Seven particles with a logarithmic potential: the lowest level of each permutation symmetry

Seven particles of equal mass move in the three-dimensional continuum at zero total momentum, with H = Σpᵢ²/2m + Σv(rᵢⱼ) over 21 pairs and v(r) = ln r. Units are ħ = m = 1. Functions of their positions are sorted by Young diagrams, from the symmetric [7] to the antisymmetric [1,1,1,1,1,1,1]. Bound the bottom E of the spectrum for each diagram. Which orderings follow?

Bounds and ranges are rounded outwards (lower ends down, upper ends up). Gaps come from the printed numbers.

Pairs. At zero total momentum H is the sum over pairs of ap² + v with a = 2/7 (Hall–Post), so an even pair is above that operator's lowest even level, and an odd pair above its lowest odd one. These are at least 0.417 and 1.014. On average, even pairs outnumber odd ones by the diagram's content, Σ(column − row).
Stars. H is also half the sum, over each choice of a central particle, of the others moving independently around it in ap² + v with a = 1/6 (Lévy-Leblond). They must fill its levels as if each column of the diagram were one kind of fermion. Let Fₙ be the sum of the lowest n states; labels such as 1p count the levels within a partial wave. A column of length n then contributes [(7 − n)Fₙ + nFₙ₋₁]/2. The lowest states are at or above 0.148 (1s), 0.745 (1p ×3), 0.951 (2s) and 1.117 (1d ×5).
diagram | content | even, odd pairs | pairs: E ≥
[7] | 21 | 21, 0 | 8.75
[6,1] | 14 | 17.5, 3.5 | 10.84
[5,2] | 9 | 15, 6 | 12.33
[5,1,1] | 7 | 14, 7 | 12.93
[4,3] | 6 | 13.5, 7.5 | 13.23
[4,2,1] | 3 | 12, 9 | 14.13
[4,1,1,1] | 0 | 10.5, 10.5 | 15.02
[3,3,1] | 1 | 11, 10 | 14.72
[3,2,2] | −1 | 10, 11 | 15.32
[3,2,1,1] | −3 | 9, 12 | 15.92
[3,1,1,1,1] | −7 | 7, 14 | 17.11
[2,2,2,1] | −6 | 7.5, 13.5 | 16.81
[2,2,1,1,1] | −9 | 6, 15 | 17.71
[2,1,1,1,1,1] | −14 | 3.5, 17.5 | 19.20
[1,1,1,1,1,1,1] | −21 | 0, 21 | 21.29
Stars beat pairs for none of these; for [1,1,1,1,1,1,1] they give 3.5 F₆ ≥ 15.57.

Upper bounds come from one determinant for each column, a product that has exactly that symmetry because the columns fill nested sets of oscillator orbitals, the lowest being exp(−r²/2s), filled in the order x, y, z, xx, xy, xz, yy, …. With Q quanta, their internal kinetic energy is (Q + 9)/2s, and their potential energy is a sum of Talmi integrals Iₖ, the means of v in the densities r²ᵏ exp(−r²/2s). As v is concave in r², any tangent α + λr² lies above it, and that solvable problem bounds E from the same side (envelope theory). The gap to the best lower bound is relative to the trial state's kinetic energy.
diagram | Q | ⟨V⟩ | s | E ≤ | envelope: E ≤ | gap
[7] | 0 | 21I₀ | 0.429 | 9.27 | 13.14 | 5.0%
[6,1] | 1 | (35/2)I₀ + (7/2)I₁ | 0.476 | 11.54 | 15.36 | 6.7%
[5,2] | 2 | (59/4)I₀ + (11/2)I₁ + (3/4)I₂ | 0.524 | 13.61 | 17.36 | 12%
[5,1,1] | 2 | 14I₀ + 7I₁ | 0.524 | 13.71 | 17.36 | 7.4%
[4,3] | 3 | (51/4)I₀ + 6I₁ + (9/4)I₂ | 0.571 | 15.49 | 19.19 | 22%
[4,2,1] | 3 | (23/2)I₀ + (17/2)I₁ + I₂ | 0.571 | 15.66 | 19.19 | 15%
[4,1,1,1] | 3 | (21/2)I₀ + (21/2)I₁ | 0.571 | 15.79 | 19.19 | 7.3%
[3,3,1] | 4 | (39/4)I₀ + (17/2)I₁ + (11/4)I₂ | 0.619 | 17.43 | 20.87 | 26%
[3,2,2] | 4 | 9I₀ + 10I₁ + 2I₂ | 0.619 | 17.53 | 20.87 | 21%
[3,2,1,1] | 4 | (33/4)I₀ + (23/2)I₁ + (5/4)I₂ | 0.619 | 17.63 | 20.87 | 16%
[3,1,1,1,1] | 5 | (27/4)I₀ + (109/8)I₁ − 2I₂ + (21/8)I₃ | 0.667 | 19.16 | 22.42 | 20%
[2,2,2,1] | 5 | 6I₀ + (25/2)I₁ + (5/2)I₂ | 0.667 | 19.41 | 22.42 | 25%
[2,2,1,1,1] | 6 | (81/16)I₀ + (231/16)I₁ − (33/16)I₂ + (57/16)I₃ | 0.714 | 20.75 | 23.87 | 29%
[2,1,1,1,1,1] | 7 | (25/8)I₀ + (67/4)I₁ − (35/8)I₂ + (11/2)I₃ | 0.762 | 22.28 | 25.23 | 29%
[1,1,1,1,1,1,1] | 9 | (157/8)I₁ − (31/4)I₂ + (73/8)I₃ | 0.857 | 25.13 | 27.70 | 37%

What follows. The bounds order 78 of the 105 pairs of diagrams, through chains of these steps: [7] is below [6,1]; [6,1] is below [5,2], [5,1,1] and [4,3]; [5,2] and [5,1,1] are below [4,2,1], [4,1,1,1], [3,3,1] and [3,2,2]; [4,3], [4,2,1] and [4,1,1,1] are below [3,2,1,1], [3,1,1,1,1] and [2,2,2,1]; [3,3,1], [3,2,2] and [3,2,1,1] are below [2,2,1,1,1] and [2,1,1,1,1,1]; [3,1,1,1,1] is below [2,1,1,1,1,1] and [1,1,1,1,1,1,1]; and more. The step from [7] to [6,1] costs between 1.5 and 2.8.